An electron and a repulsive charge in a hard sphere with a cubic field and a rhombic field

In atomic units and without spin, H = ½p² + 1/r + 0.4(x⁴ + y⁴ + z⁴ − 3x²y² − 3y²z² − 3z²x²) + (x² − y²) in the continuum ball r < 2, with ψ = 0 at its wall. Enclose E, the lowest level with L_z ≡ 1 mod 2, odd parity in y and odd parity in z. Levels are counted within that sector.

Bounds are rounded outwards (lower ones and floors down, upper ones up). Gaps come from the printed numbers.

Split off U = 0.4(x⁴ + y⁴ + z⁴ − 3x²y² − 3y²z² − 3z²x²) + (x² − y²), which is at least −64/15 − 4 = −124/15 in the ball. The rest separates, and local energies bound its first levels:
level | orbital (m) | at least | with U = −124/15
1 | 3d (1) | 4.961 | −3.306
2 | 5g (1) | 9.087 | 0.820
3 | 5g (3) | 9.087 | 0.820
4 | 4d (1) | 11.351 | 3.084
5 | 7i (1) | 14.488 | 6.221
6 | 7i (3) | 14.488 | 6.221
7 | 7i (5) | 14.488 | 6.221
8 | 6g (1) | 17.994 | 9.727

Try f = r²(2 − r)Y(2, 1), where Y(ℓ, m) are normalized spherical harmonics with Condon–Shortley signs, taken real and going as sin mφ.
  (x⁴ + y⁴ + z⁴ − 3x²y² − 3y²z² − 3z²x²)Y(2, 1) = r⁴[−(4/21)Y(2, 1) − (5√42/231)Y(4, 3) + (5√6/231)Y(4, 1) + (5√30030/6006)Y(6, 5) + (0.033693)Y(6, 3) + (5√455/429)Y(6, 1)], and ⟨r⁴⟩ = 672/143.
  (x² − y²)Y(2, 1) = r²[−(2/7)Y(2, 1) + (√42/21)Y(4, 3) + (√6/21)Y(4, 1)], and ⟨r²⟩ = 112/55.
With ⟨½p²⟩ = 9/2 and ⟨1/r⟩ = 3/4, E ≤ 4.5 + 0.75 − 256/715 − 32/55 ≤ 4.311, and the variance is 6.998. Temple's bound E ≥ ⟨H⟩ − variance/(ρ − ⟨H⟩) needs a floor ρ under level 2 but above ⟨H⟩, and 0.820 is too low.

To raise it, replace U by sU − (124/15)(1 − s), so that every level rises with s. A floor ρ for one level then stays valid at larger s. There, each negative root of (H − ρ)v = μ(H − ρ)²v in a basis gives a floor ρ + 1/μ for one of the levels below (Lehmann). With 168 polynomials, and each s chosen beforehand from their Ritz values:
s | floor used | new floors, from level 1 | seconds, given the matrices
0.4 | 9.727 for level 8 | −0.335, 3.885, 4.024, 6.106, 9.273, 9.334, 9.609 | 0.01
0.8 | 9.273 for level 5 | 2.603, 6.934, 7.166, 9.107 | 0.009
1 | 9.107 for level 4 | 4.060, 8.453, 8.715 | 0.008
With ρ = 8.453 as the floor for level 2, the single function f gives about 4.3101 − 6.998/4.143, so E ≥ 2.6. Two orthogonal functions, each normalized, do better:
function | row of H | row of H² | coefficient
r²(2 − r)Y(2, 1) | 4.310, 1.015 | 25.575, 38.872 | 5
r²(2 − r)(r − 7/5)Y(2, 1) | 1.015, 12.100 | 38.872, 241.958 | −1
That mixture has ⟨H⟩ ≈ 109.7/26 ≈ 4.219, ⟨H²⟩ ≈ 492.613/26 ≈ 18.947 and variance 1.15, so 3.94 ≤ E ≤ 4.22.

Lehmann's lower bound is Temple's for the best mixture. Here it and Ritz's upper bound use polynomials in r, x, y and z that vanish at the wall, and Δ ≈ 4.39 is the distance to level 2.
degree | functions | Lehmann from 8.453 | Ritz | gap/Δ | seconds, given the matrices
3 | 1 | 2.6 | 4.4 | 0.41 | 0.003
4 | 2 | 3.95 | 4.19 | 0.055 | 0.003
5 | 5 | 4.009 | 4.100 | 0.021 | 0.003
6 | 8 | 4.030 | 4.087 | 0.013 | 0.003
7 | 14 | 4.038 | 4.067 | 0.0066 | 0.004
9 | 30 | 4.0599 | 4.0610 | 2.5e-4 | 0.004
11 | 55 | 4.06065 | 4.06079 | 3.2e-5 | 0.005
13 | 91 | 4.0607604 | 4.0607658 | 1.2e-6 | 0.007
16 | 168 | 4.060765275 | 4.060765306 | 7.1e-9 | 0.02
The first floor, 0.820, is below E itself.

The best function has ⟨x⁴ + y⁴ + z⁴ − 3x²y² − 3y²z² − 3z²x²⟩ ≈ −0.841 (f has −0.895) and ⟨x² − y²⟩ ≈ −0.664 (f has −0.582), and its largest weights are 0.9866 on Y(2, 1), 0.0060 on Y(4, 3), 0.0049 on Y(4, 1), 0.0019 on Y(6, 1) and 5.2e-4 on Y(6, 5) (uncertified).

Scaling the applied fields:
factor | steps in s | level 2's floor before | after | lower | upper
0.1 | 1 | 8.260 | 9.028 | 4.88089 | 4.88090
0.3 | 1 | 6.607 | 8.677 | 4.71284 | 4.71285
0.7 | 2 | 3.300 | 8.653 | 4.35214 | 4.35215
1 | 3 | 0.820 | 8.453 | 4.06076 | 4.06077
1.3 | 4 | −1.660 | 7.262 | 3.75214 | 3.75215